Sum-rule bounds on the polarizability of BeF⁺

BeF⁺ has a bond of 1.32 Å, with z pointing from Be to F. Ĥ is the Coulomb Hamiltonian of 8 electrons (4 more are frozen) in 8 orbitals: 3σ² 4σ² 1π⁴ of Hartree–Fock (RHF) in aug-cc-pVDZ, and the 4 virtual combinations spanning their coupled response to an electric field along x. Its rounded integrals define a finite-basis problem, not the continuum one. Energies are in Eh, with totals counted from E(RHF) = −113.794 Eh. The Fock levels are 3σ −1.838 (86% on F), 4σ −0.965 (97% on F), 1π −0.901 (93% on F), v₁ −0.018, v₂ 0.106, v₃ 0.422 and v₄ 0.849. Percentages are uncertified weights of orbitals on atoms and, below, of vectors in excitations i → a of the RHF determinant (only the largest are listed).

ψ is the lowest of 480 ¹A₁ states (in C₂v). An excited state n, at ω above it, has strength s = |⟨n|X|ψ⟩|², where X sums the electrons' coordinates. Bound α_xx = 2Σs/ω in atomic units, from the sums m_k = Σsωᵏ, which are expectation values in ψ, and a sharp floor under ω. Bounds are rounded outwards. Widths are taken from the printed bounds; other table entries, intermediate steps and diagnostics use unrounded values.

X takes ψ into 444 excited ¹B₁ states, as 45% 1π → v₁, 25% 1π → v₃ and 22% 4σ → v₂. The lowest (94% 1π → v₁) has ω ≥ Δ = 0.505. Both ψ and Δ come from an untimed diagonalization, and are then verified. The sums are m₀ = 1.98137, m₁ = 1.53555, m₂ = 1.45291 and m₃ = 1.78989. Putting every ω at Δ gives Unsöld's α_xx ≤ 2m₀/Δ = 3.9627/0.505 ≈ 7.85. The mean is a₁ = m₁/m₀ = 0.77499, so by convexity α_xx ≥ 3.9627/0.77499 ≈ 5.11. With the variance b₁² = m₂/m₀ − a₁² ≈ 0.13267, the worst case is a 2×2 matrix with elements a₁, b₁ and a* that has one level at Δ. That needs a* = 0.505 + 0.13267/(0.77499 − 0.505) ≈ 0.9964, so α_xx ≤ 3.9627/(0.77499 − 0.13267/0.9964) ≈ 6.18. From m₃ the true element is a₂ ≈ 1.751, and 3.9627/(0.77499 − 0.13267/1.751) ≈ 5.66 is a lower bound again. In general the sums through m_2k fix k Lanczos steps, and α_xx = 2m₀/(a₁ − b₁²/(a₂ − b₂²/…)). As the derivatives of 1/ω alternate in sign, this is too low when cut off after a_k (Gauss), and too high when closed by the a* that puts a pole at Δ (Radau):
k | a_k | b_k | a* | α_xx ≥ | ≤ | width/middle
1 | 0.7750 | 0.3642 | 0.9964 | 5.11 | 6.18 | 19%
2 | 1.751 | 0.8423 | 1.446 | 5.66 | 5.92 | 4.5%
3 | 2.163 | 1.120 | 2.253 | 5.812 | 5.883 | 1.2%
4 | 3.144 | 1.259 | 2.284 | 5.856 | 5.875 | 0.32%
5 | 4.493 | 1.980 | 2.280 | 5.8644 | 5.8706 | 0.11%
6 | 4.431 | 2.530 | 3.480 | 5.8666 | 5.8694 | 0.048%
7 | 5.795 | 2.761 | 3.796 | 5.8677 | 5.8689 | 0.020%

The 7 steps take 2 ms. At k = 2, Gauss puts the rounded strengths 1.784 at 0.654 and 0.197 at 1.872, and Radau 0.996 at 0.505, 0.933 at 0.966 and 0.052 at 2.500. The uncertified spectrum's main lines are 0.767 at 0.505 (94% 1π → v₁), 0.427 at 0.652 (93% 4σ → v₂) and 0.629 at 0.951 (95% 1π → v₃). Radau's pole at Δ gives 67% of its bound, and the real level 52% of α_xx. The upper side has 20% of the unrounded slack. The oscillator strengths sum to 2m₁ = 3.07, against 8 active electrons.

For comparison, coupled Hartree–Fock with all electrons and all of aug-cc-pVDZ gives α_xx = 5.23 (uncertified). At a frequency ν < 0.505, 2/ω becomes 1/(ω − ν) + 1/(ω + ν). At k = 7, the ν² coefficient of α_xx lies in [16.475, 16.546], and α_xx(ν) in:
ν | k = 1 | k = 2 | k = 7
0.15 | [5.31, 6.68] | [5.97, 6.35] | [6.2684, 6.2719]
0.3 | [6.01, 9.01] | [7.12, 8.28] | [8.001, 8.035]
0.45 | [7.71, 25.86] | [10.5, 21.7] | [17.5, 19.4]

Changing Be–F from 1.32 Å, with new orbitals:
Be–F | Δ | m₀ | a₁ | b₁ | α_xx at k = 1 | at k = 7
1.10 Å | 0.598 | 1.989 | 0.8874 | 0.349 | [4.48, 5.19] | [4.99049, 4.99076]
1.50 Å | 0.435 | 1.965 | 0.6957 | 0.385 | [5.64, 7.18] | [6.7411, 6.7437]

So α_xx rises at each step from 1.10 Å to 1.50 Å.